The dipole moment μ_z of 1H-azepine from energy bounds alone

1H-Azepine, C₆H₇N, is the planar ring NH–CH–CH–CH–CH–CH–CH, numbered 1 to 7 in that order. The ring atoms lie on a circle in the yz plane, with z pointing from its centre to N1 and numbers increasing from +z towards +y, and outside bonds are radial. Its bonds, and their symmetric copies, are N1–C2 = 1.39, C2–C3 = 1.35, C3–C4 = 1.48, C4–C5 = 1.35, N–H = 1.01 and C–H = 1.09 Å. Ĥ is the Coulomb Hamiltonian of 8 π electrons (42 more are frozen) in 7 orbitals: π₁² π₂² π₃² π₄² of Hartree–Fock (RHF) in cc-pVDZ, and the 3 virtual π combinations closest to the STO-3G space. Its rounded integrals define a finite-basis problem, not the continuum one. Energies are in mEh, with totals counted from E(RHF) = −285.686 Eh. The Fock levels are π₁ −548 (53% on N1), π₂ −412 (32% each on C4 and C5), π₃ −385 (26% each on C3 and C6), π₄ −237 (20% on N1), π₅ 181 (21% each on C2 and C7), π₆ 365 (25% each on C2 and C7) and π₇ 421 (29% each on C4 and C5). Percentages are uncertified weights of orbitals on atoms and, below, of vectors in excitations i → a of the RHF determinant (only the largest are listed).

ψ is the lowest of 254 ¹A₁ states (in C₂v), and A is the dipole moment μ_z, Σqz over all charges q, about the centre of nuclear charge (in D). Operators are projected on these states. Enclose ⟨A⟩ in ψ from the concavity of the lowest energy of Ĥ + λA, using a sharp floor under the second level and these trial states, found anew at each λ in fixed orbitals: configuration interaction truncated by excitation rank. Bounds are rounded outwards. Widths are taken from the printed bounds; other table entries, intermediate steps and diagnostics use unrounded values.

As exceptions, the worked example's bounds on ⟨A⟩, its δ, each λ* and ratios quoted in the text come from the printed numbers. The Ritz bound U is rounded up, and Temple's L down.

Shell by shell, RHF gives 5.968 (frozen electrons) − 2×5.158 (π₁) + 2×3.743 (π₂) − 2×0.965 (π₃) + 2×0.495 (π₄) ≈ 2.20. A's spectrum lies between A₋ = −24.4 and A₊ = 41.5. With ψ as a trial state, the lowest ¹A₁ level of Ĥ + λ(A − 2.2) obeys E₀(λ) ≤ E₀(0) + λ(⟨A⟩ − 2.2). So ⟨A⟩ is enclosed by a Ritz bound U ≥ E₀(0) and Temple's L = E − σ²/(β − E) ≤ E₀(±λ), where E and σ are a trial state's mean energy and spread. β is the second level (at λ = 0, 65% π₄² → π₅²) rounded down, and is proved by an untimed Cholesky factorization after lifting the lowest state. λ is in mEh per D.

CISDT (130 functions) has U = −72.6. At λ = 20, L = −108.07 − 73.467²/(153 + 108.07) ≈ −128.8, so ⟨A⟩ ≥ 2.2 + (−128.8 + 72.6)/20 ≈ −0.7. At λ = −20, L = −96.41 − 61.801²/(169 + 96.41) ≈ −111, so ⟨A⟩ ≤ 2.2 + (−72.6 + 110.8)/20 ≈ 4.2.
λ | E | σ | β | L | ⟨A⟩
−100 | −1040.4 | 160 | −966 | −1384.9 | ≤ 15.4
−50 | −268.5 | 53.5 | −78 | −283.6 | ≤ 6.5
−20 | −96.4 | 61.8 | 169 | −110.8 | ≤ 4.2
−10 | −76.7 | 71.8 | 198 | −95.6 | ≤ 4.5
−5 | −72.8 | 75.7 | 202 | −93.7 | ≤ 6.5
0 | −72.7 | 78.3 | 201 | −95.1 | –
5 | −76.2 | 79.3 | 196 | −99.3 | ≥ −3.2
10 | −83.2 | 78.8 | 186 | −106.4 | ≥ −1.2
20 | −108.1 | 73.5 | 153 | −128.8 | ≥ −0.7
50 | −276.1 | 48.5 | −64 | −287.2 | ≥ −2.1
100 | −1019.7 | 123 | −863 | −1116.3 | ≥ −8.3

Summed over excited states, the uncertified curvature −E₀″(0) is χ = 2×1.00²/360 (45% π₃ → π₅) + 2×4.72²/435 (32% π₃ → π₅) + 2×2.07²/452 (32% π₄ → π₆) + 2×1.17²/507 (34% π₂ → π₆) + … ≈ 0.139. If the uncertainty δ = U − L(0) = 22.5 and χ stayed constant, ±λ would give a width of 2δ/λ + χλ, which is least, 5.0, at λ* = √(45.0/0.139) ≈ 18. Of the actual 4.9, rounding aside, about 60% comes from curvature, 31% from the errors of L and the rest from the error of U.

For each trial space, trying round λ in a range set by λ*, the excitation gap and A's spread, and with the width in units of 0.385, the distance from RHF's 2.196 to the uncertified true 1.811:
trial | dimension | ms each | δ | λ* | best λ tried | lower | upper | width
RHF | 1 | <0.1 | 300 | 66 | ±20 | −24 | 26 | 130
CISD | 49 | 0.3 | 24 | 19 | ±20 | −1.6 | 5.0 | 17
CISDT | 130 | 0.7 | 22 | 18 | ±20 | −0.7 | 4.2 | 13
CISDTQ | 218 | 3 | 0.63 | 3.0 | ±2 | 1.34 | 2.26 | 2.4
CISDTQ5 | 247 | 3 | 0.51 | 2.7 | ±2 | 1.40 | 2.20 | 2.1

From CISDT to CISDTQ5, δ shrinks 43-fold and the width 6.1-fold. ⟨A⟩ is positive, as CISDTQ is the first to prove. Of the uncertified shift, −0.385, changes of occupation (chiefly π₃ −0.062, π₄ −0.082, π₅ +0.100, π₆ +0.057 and π₇ +0.051) supply 0.114. The other −0.499 is off-diagonal, A_pq times the density matrix, with its largest terms from π₃–π₅ (2×3.38×(−0.0295) ≈ −0.20), π₂–π₄ (2×4.26×(−0.0191) ≈ −0.16) and π₁–π₂ (2×3.62×(−0.0141) ≈ −0.10).